Lower bounds from smaller clusters, for a negative biexciton with hole mass 20 and electron mass 1

Five point charges move in continuous three-dimensional space, with H = Σ pᵢ²/2mᵢ + Σᵢ<ⱼ qᵢqⱼ/rᵢⱼ and ħ = 1. Particles 1 to 5 have charges +1, +1, −1, −1, −1 and masses 20, 20, 1, 1, 1. E is the bottom of the spectrum, at zero total momentum. No exclusion principle is imposed, as if identical particles were bosons or all had different internal states. Labels such as 13 name groups of particles. Bound E by splitting H.

Bounds are rounded outwards (lower ones down, upper ones up). Gaps, and percentages of them, come from the printed numbers.

If H is split into pieces, E is at least the sum of their ground energies. An attraction −g/r with kinetic energy νk²/2, where the momentum k is conjugate to the separation, has the ground energy −g²/(2ν). An isolated pair has ν = 1/mᵢ + 1/mⱼ:
attracting pairs | g | ν | energy alone
13, 14, 15, 23, 24, 25 | 1 | 1.05 | −10/21

Drop the repulsions (12, 34, 35, 45) and divide each particle's kinetic energy equally among its attractions. Rounded down, the pairs get ν₁₃ = ν₁₄ = ν₁₅ = ν₂₃ = ν₂₄ = ν₂₅ = 0.5166, so E ≥ −½[6 × 1/0.5166] ≥ −5.8073. Tuning the shares was found to gain under 1%.

At zero total momentum p₁ can be eliminated, and any combination Σcₙpₙ with cⱼ − cᵢ = 1 (and c₁ = 0) is conjugate to the separation of i and j. A semidefinite program picks
k₁₃ = 0.165p₂ + p₃ + 0.094p₄ + 0.094p₅, ν₁₃ = 0.608
k₁₄ = 0.165p₂ + 0.094p₃ + p₄ + 0.094p₅, ν₁₄ = 0.608
k₁₅ = 0.165p₂ + 0.094p₃ + 0.094p₄ + p₅, ν₁₅ = 0.608
k₂₃ = −0.165p₂ + 0.835p₃ − 0.072p₄ − 0.072p₅, ν₂₃ = 0.608
k₂₄ = −0.165p₂ − 0.072p₃ + 0.835p₄ − 0.072p₅, ν₂₄ = 0.608
k₂₅ = −0.165p₂ − 0.072p₃ − 0.072p₄ + 0.835p₅, ν₂₅ = 0.608
To three decimals, Σνk² is 0.099p₂² + 1.049p₃² + 1.049p₄² + 1.049p₅² + 0.1p₂·p₃ + 0.1p₂·p₄ + 0.1p₂·p₅ + 0.099p₃·p₄ + 0.099p₃·p₅ + 0.099p₄·p₅, and twice the kinetic energy is 0.1p₂² + 1.05p₃² + 1.05p₄² + 1.05p₅² + 0.1p₂·p₃ + 0.1p₂·p₄ + 0.1p₂·p₅ + 0.1p₃·p₄ + 0.1p₃·p₅ + 0.1p₄·p₅. Unrounded, the latter minus the former is positive semidefinite. So E ≥ −½[6 × 1/0.608] ≥ −4.9343.

A triple can also keep part of a repulsion. Each takes a positive part of the kinetic form, which fixes its three ν (rounded here, with their shares of the isolated values; the rest of each is spent in triples that lack that pair). Its energy is at least inf (hφ)/φ for its Hamiltonian h and any φ > 0 (Barta). Here log φ is a polynomial of 255 terms in compactified distances, and Bernstein expansions verify the infimum. With optimized shares:
134 (and likewise 135, 145, 234, 235, 245): potential −0.365/r₁₃ − 0.365/r₁₄ + 0.5/r₃₄, with ν₁₃ = 0.2437 (23%), ν₁₄ = 0.2437 (23%), ν₃₄ = 0.2261 (11%). Its pair 13 alone would have −0.2733, and the triple is above −0.27403.
123 (and likewise 124, 125): potential −0.27/r₁₃ − 0.27/r₂₃ + (1/3)/r₁₂, with ν₁₃ = 0.2453 (23%), ν₂₃ = 0.2453 (23%), ν₁₂ < 0.0001. Its pair 13 alone would have −0.1486, and the triple is above −0.14913.
So E ≥ −6 × 0.27403 − 3 × 0.14913 ≥ −2.0916.

From above, 300 correlated Gaussians give E ≤ −1.1356, in ball arithmetic. Relative to that energy:
pieces | E ≥ | gap | seconds
pairs, equal shares | −5.8073 | 411% | –
pairs, mixed momenta | −4.9343 | 335% | 0.02
triples | −2.0916 | 84% | 41
Thus −2.0916 ≤ E ≤ −1.1356, from the row for triples. Triples close 75% of the gap that pairs leave.

The rest is uncertified. The triples' own trial energies add up to −2.0856, so up to about 0.63% of their gap comes from bounding them, and the rest from the splitting. With the repulsions dropped, the best triples would give about −4.73. In the Gaussian state the repulsion is 0.592 (12) and 1.22 (34, 35, 45), or 48% of the pairs' gap of 3.7987. Each triple's mean in that state exceeds its bound. The last column is the loss, relative to |E|, of the best splitting without that triple and its copies.
triple | mean | excess, over all copies | loss without it
134 (×6) | −0.14661 | 0.76452 | 86%
123 (×3) | −0.08534 | 0.19137 | 39%

The relaxations' optimal ⟨1/r⟩, beside the Gaussian state's:
pairs | coupling | pairs' optimum | triples' optimum | Gaussians
12 | +1 | dropped | 0.32 | 0.592
13, 14, 15, 23, 24, 25 | −1 | 1.64 | 0.75 | 0.681
34, 35, 45 | +1 | dropped | under 0.003 | 0.408